Ground-state bootstrap of coupled anharmonic modes

On the whole of ℝ³, with ħ = 1, H = ½(p_x² + p_y² + p_z²) + V and
  V = 0.5x⁴ − 2y² + 0.5y⁴ + z² + 0.5z⁴ − 0.1x²yz − 0.25xy − 0.5yz.
Bound the ground energy E₀ on both sides.

Bounds, including derived ones, are rounded outwards (lower ones down, upper ones up). Widths and growth factors come from the printed numbers.

The ground state is invariant under (x, y, z) → (−x, −y, −z). The partial derivatives of V are
  V_x = 2x³ − 0.2xyz − 0.25y
  V_y = −0.1x²z + 2y³ − 0.25x − 4y − 0.5z
  V_z = −0.1x²y + 2z³ − 0.5y + 2z
Stationarity, ⟨[H, O]⟩ = 0, gives
  O = xp_x: ⟨p_x²⟩ = 2⟨x⁴⟩ − 0.2⟨x²yz⟩ − 0.25⟨xy⟩
  O = yp_y: ⟨p_y²⟩ = −0.1⟨x²yz⟩ + 2⟨y⁴⟩ − 0.25⟨xy⟩ − 4⟨y²⟩ − 0.5⟨yz⟩
  O = zp_z: ⟨p_z²⟩ = −0.1⟨x²yz⟩ + 2⟨z⁴⟩ − 0.5⟨yz⟩ + 2⟨z²⟩
  O = xp_y − yp_x: −2⟨x³y⟩ − 0.1⟨x³z⟩ + 2⟨xy³⟩ + 0.2⟨xy²z⟩ − 0.25⟨x²⟩ − 4⟨xy⟩ − 0.5⟨xz⟩ + 0.25⟨y²⟩ = 0
  O = xp_z − zp_x: −0.1⟨x³y⟩ − 2⟨x³z⟩ + 0.2⟨xyz²⟩ + 2⟨xz³⟩ − 0.5⟨xy⟩ + 2⟨xz⟩ + 0.25⟨yz⟩ = 0
So E₀ = ⟨ε⟩, with ε = 1.5x⁴ − 0.3x²yz + 1.5y⁴ + 1.5z⁴ − 0.5xy − 4y² − yz + 2z².

Every state has ⟨O†O⟩ ≥ 0, and the ground state also has ⟨O†[H, O]⟩ ≥ 0, as O cannot lower its energy. For O = ∂_x + W, with a polynomial W, these are ⟨P⟩ ≥ 0 and ⟨N⟩ ≥ 0, where
  P = xV_x + W² − W_x, N = ½V_xx − 2WV_x + 0.5|∇W|², and likewise in the other variables.

From below:
  O = ∂_x + x − 0.2y: P₁ = 2x⁴ − 0.2x²yz + x² − 0.65xy + 0.04y² − 1
  O = ∂_y − 0.2x + 0.3y − 0.3z: P₂ = −0.1x²yz + 2y⁴ + 0.04x² − 0.37xy + 0.12xz − 3.91y² − 0.68yz + 0.09z² − 0.3
  O = ∂_z − 0.3y + 1.6z: P₃ = −0.1x²yz + 2z⁴ + 0.09y² − 1.46yz + 4.56z² − 1.6
  ε − 0.5P₁ − 0.5P₂ − 0.5P₃ = 0.5x⁴ − 0.1x²yz + 0.5y⁴ + 0.5z⁴ − 0.52x² + 0.01xy − 0.06xz − 2.11y² + 0.07yz − 0.325z² + 1.45
This equals −1.07 + vᵀGv, where the positive pivots of G's Gaussian elimination show that it is a sum of squares:
  v = (z², yz, y², xz, xy, x², 1), G = [0.5, 0, −0.01, 0, −0.005, −0.03, −0.1625; 0, 0.02, 0, 0.005, −0.0068, −0.053, 0.035; −0.01, 0, 0.5, 0.0068, 0, −0.01, −1.055; 0, 0.005, 0.0068, 0.06, 0.003, 0, −0.03; −0.005, −0.0068, 0, 0.003, 0.02, 0, 0.005; −0.03, −0.053, −0.01, 0, 0, 0.5, −0.26; −0.1625, 0.035, −1.055, −0.03, 0.005, −0.26, 2.52], pivots ≈ 0.50, 0.020, 0.50, 0.059, 0.017, 0.33, 0.047
Hence E₀ ≥ −1.07.

From above:
  O = ∂_x + 2.1x: N₄ = −8.4x⁴ + 0.84x²yz + 3x² + 1.05xy − 0.1yz + 2.205
  O = ∂_y + 1.1y: N₅ = 0.22x²yz − 4.4y⁴ + 0.55xy + 11.8y² + 1.1yz − 1.395
  O = ∂_z + 2.1z: N₆ = 0.42x²yz − 8.4z⁴ + 2.1yz − 5.4z² + 3.205
  −ε − 0.263N₄ − 0.345N₅ − 0.276N₆ = 0.7092x⁴ − 0.11274x²yz + 0.018y⁴ + 0.8184z⁴ − 0.789x² + 0.0341xy − 0.071y² + 0.0672yz − 0.5096z² − 0.98322
This equals −1.42 + vᵀGv:
  v = (z², yz, y², xy, x², 1), G = [0.8184, 0, −0.004, 0, 0, −0.2548; 0, 0.008, 0, 0, −0.05637, 0.0336; −0.004, 0, 0.018, 0, −0.008, −0.0355; 0, 0, 0, 0.016, 0, 0.01705; 0, −0.05637, −0.008, 0, 0.7092, −0.3945; −0.2548, 0.0336, −0.0355, 0.01705, −0.3945, 0.43678], pivots ≈ 0.82, 0.0080, 0.018, 0.016, 0.31, 0.025
Hence E₀ ≤ 1.42.

Give weight 1 to x, y and z and weight 2 to each momentum. Both conditions, for all O up to a total weight, and stationarity, for products of two such O, form a semidefinite program in the moments. Its least and greatest ⟨H⟩ bound E₀, and its duals are checked exactly. The width between the bounds is relative to the zero-point energy, E₀ − min V ≈ 2.73.

constraints | free moments | lower | upper | width | seconds
⟨V⟩ with position moments only | 21 | −2.2896 | none | — | 0.03
weight 2, without ⟨O†[H, O]⟩ ≥ 0 | 18 | −0.96 | none | — | 0.04
weight 2 (13 operators) | 18 | −0.96 | 1.27 | 0.82 | 0.06
weight 3 (32 operators) | 52 | 0.31 | 0.91 | 0.22 | 0.4
weight 4 (71 operators) | 109 | 0.4385 | 0.61 | 0.063 | 5
weight 5 (140 operators) | 225 | 0.44300 | 0.469 | 0.0095 | 58

Trial states give E₀ ≤ 0.510 (Hartree product) and E₀ ≤ 0.44320 (34 oscillator states a variable). The bootstrap's upper bound passes the first at weight 5.

With constraints left out at weight 4, each bound's distance from the opposite end of the best interval, [0.44300, 0.44320], grows by the factor in brackets:

restriction | lower | upper
momenta appear in no product | 0.11 (×71) | 1.27 (×5.0)
no product of two momenta | 0.410 (×7.1) | 0.62 (×1.1)
no O above weight 2 mixes variables | 0.29 (×33) | 0.91 (×2.8)
no O above weight 2 mixes three variables | 0.4383 (×1.0) | 0.61 (×1.0)
⟨O†O⟩ only to weight 3 | 0.32 (×26) | 0.64 (×1.2)

The same constraints bound other means. The further columns are uncertified.

mean of | certified at weight 4 | a loose optimum at weight 2, without ⟨O†[H, O]⟩ ≥ 0 | Hartree product state
x² | [0.374, 0.385] | 0.57 | 0.37
y² | [1.18, 1.65] | 2.11 | 1.46
z² | [0.285, 0.297] | 0.37 | 0.28
xy | [0.124, 0.203] | 0.41 | 0.080
yz | [0.150, 0.232] | 0.38 | 0.093
xz | [0.018, 0.033] | 0.079 | 0.012
x⁴ | [0.376, 0.394] | 0.33 | 0.37
p_x² | [0.7093, 0.7178] | 0.51 | 0.71

The covariance of x and y is in [0.124, 0.203], so they are correlated. O = 0.16x + y + 0.16z − 0.01x³ − 0.01x²y has zero mean, ⟨O[H, O]⟩ ≤ 0.5201 and ⟨O²⟩ ≥ 1.2764, so E₁ − E₀ ≤ 0.408 (diagonalization gives 0.199). The variance of x is at least 0.374, so the dipole sum rule makes its polarizability at least 4 × 0.374² ≥ 0.559.